Band bottom of a face-centred cubic array of quantum dots with space group Fd3̄m

A particle in the infinite continuum has H = −∇²/(4π²) + V. The cell is spanned by perpendicular vectors of length 1, with extra translations (0, 1/2, 1/2), (1/2, 0, 1/2) and (1/2, 1/2, 0). With centres in fractional coordinates, V = −3 in balls of radius 0.15 centred at (1/8, 1/8, 1/8) and (3/8, 3/8, 7/8); and V = 0 elsewhere. Bound its least energy E₀.

Bounds are rounded outwards (lower ones down, upper ones up), and each term in a sum's upper bound is rounded up. Percentage widths come from the printed numbers.

The balls fill f = 8×(4π/3)×0.15³ ≈ 0.1130973 of the cell. So ⟨V⟩ ≈ −0.3393, its variance is σ² ≈ 0.90276, and −3 ≤ E₀ ≤ −0.339. Wave vectors are listed in the reciprocal basis, so exp(2πi G·r) is periodic for integers G = (h, j, l) that are all even or all odd, and |G|² = h² + j² + l². The ground state is periodic, and every wave but the constant has kinetic energy t = |G|² ≥ 3. Temple's bound is ⟨V⟩ − σ²/(3 − 3 − ⟨V⟩) ≥ −3.00, no better than min V. Capping all those t at 3 lowers H to 3 + V minus 3 times the projector on the constant. So E is a lower bound if 3 + V − E is positive, with harmonic mean at least 3. At E = −1.009 that mean is 1/(0.1130973/1.009 + 0.8869027/4.009) ≈ 3.0002.

The Fourier coefficients are V(G) = V f F S, where F = 3(sin x − x cos x)/x³ at x = 2π|G| × radius, and S is the mean of exp(−2πi G·r) over the centres. Let w sum |V(G)|² over a set of equivalent G, so that by Parseval the w total σ². Among the first shells, it vanishes for (2, 0, 0), (2, 2, 2) and (4, 2, 0). Off the constant, H ≥ t − 3, so by the Schur complement any E below 0 with Σ w/(t − 3 − E) ≤ ⟨V⟩ − E is a lower bound. Try E = −0.762, with F and w calculated from unrounded values:

G | count | t | x | F | S | w | w/(t − 2.238) ≤
(1, 1, 1) | 8 | 3 | 1.63 | 0.758 | −0.707 | 0.26434 | 0.3470
(2, 2, 0) | 12 | 8 | 2.67 | 0.448 | −1 | 0.2770 | 0.0481
(3, 1, 1) | 24 | 11 | 3.13 | 0.309 | −0.707 | 0.1315 | 0.0151
(4, 0, 0) | 6 | 16 | 3.77 | 0.138 | −1 | 0.0131 | 0.0010
(3, 3, 1) | 24 | 19 | 4.11 | 0.065 | 0.707 | 0.00590 | 0.0004

The remaining 0.211, or 23% of σ², has t ≥ 24 and adds at most 0.0097. The total, 0.4213, is under ⟨V⟩ − E ≥ 0.4227, so E₀ ≥ −0.762, which beats −1.009.

In real space, cut out a ball of radius 0.216 around each dot, with a free (Neumann) wall, which can only lower the energy. These don't overlap, and H ≥ 0 between them. At E = −1.152 the radial solution sin(qr)/r has q ≈ 8.541, no node, and u′/u ≈ −4.12 at r = 0.15. The outer solution, with decay rate 6.744 and no slope at the wall, has the lower value −4.13 there. Joined, they make a positive u with Hu ≥ Eu, so E₀ ≥ −1.152, which is no better than −0.762.

Now keep all waves below t = Λ, and write [g] for a function's matrix in them. Schur's bound subtracts ([V²] − [V]²)/(Λ − 3 − E) from [V]. Capping the kinetic energy at Λ replaces [V] by [1/(Λ + V − E)]⁻¹ − Λ + E, since a positive g is at least [1/g]⁻¹. Either way, E is a lower bound if t plus that matrix has no eigenvalue below E.

waves | Λ | Ritz (upper) | Schur | capped | width/(⟨V⟩ − E₀) | time
1 | 3 | −0.33 | −1.14 | −1.01 | 342% | 3 ms
15 | 8 | −0.43 | −0.64 | −0.61 | 90% | 3 ms
59 | 16 | −0.530 | −0.562 | −0.559 | 15% | 8 ms
169 | 32 | −0.534 | −0.547 | −0.546 | 6.0% | 40 ms
411 | 56 | −0.5375 | −0.5421 | −0.5419 | 2.2% | 0.2 s
965 | 99 | −0.5383 | −0.5403 | −0.5403 | 1.0% | 2.0 s

So −0.5403 ≤ E₀ ≤ −0.5383. The table's percentages take ⟨V⟩ − E₀ as 0.199. From 169 waves on, the width falls about as Λ^−1.6. The Ritz state has kinetic energy 0.27, and 27% of its weight in the balls, which fill 11%.

Second-order perturbation theory has Σw/t ≈ 0.0881 + 0.0346 + 0.0120 + 0.0008 + 0.0003, plus at most 0.0088. Its energy, in [−0.484, −0.475], is provably too high.

At other strengths:

V scaled by | ⟨V⟩ | capped, one wave | E₀ from 411 waves
−1 | 0.339 | 0.174 | [0.2371, 0.2387]
0.25 | −0.085 | −0.108 | [−0.0945, −0.0942]
1 | −0.339 | −1.009 | [−0.5419, −0.5375]
4 | −1.357 | −9.432 | [−6.031, −5.936]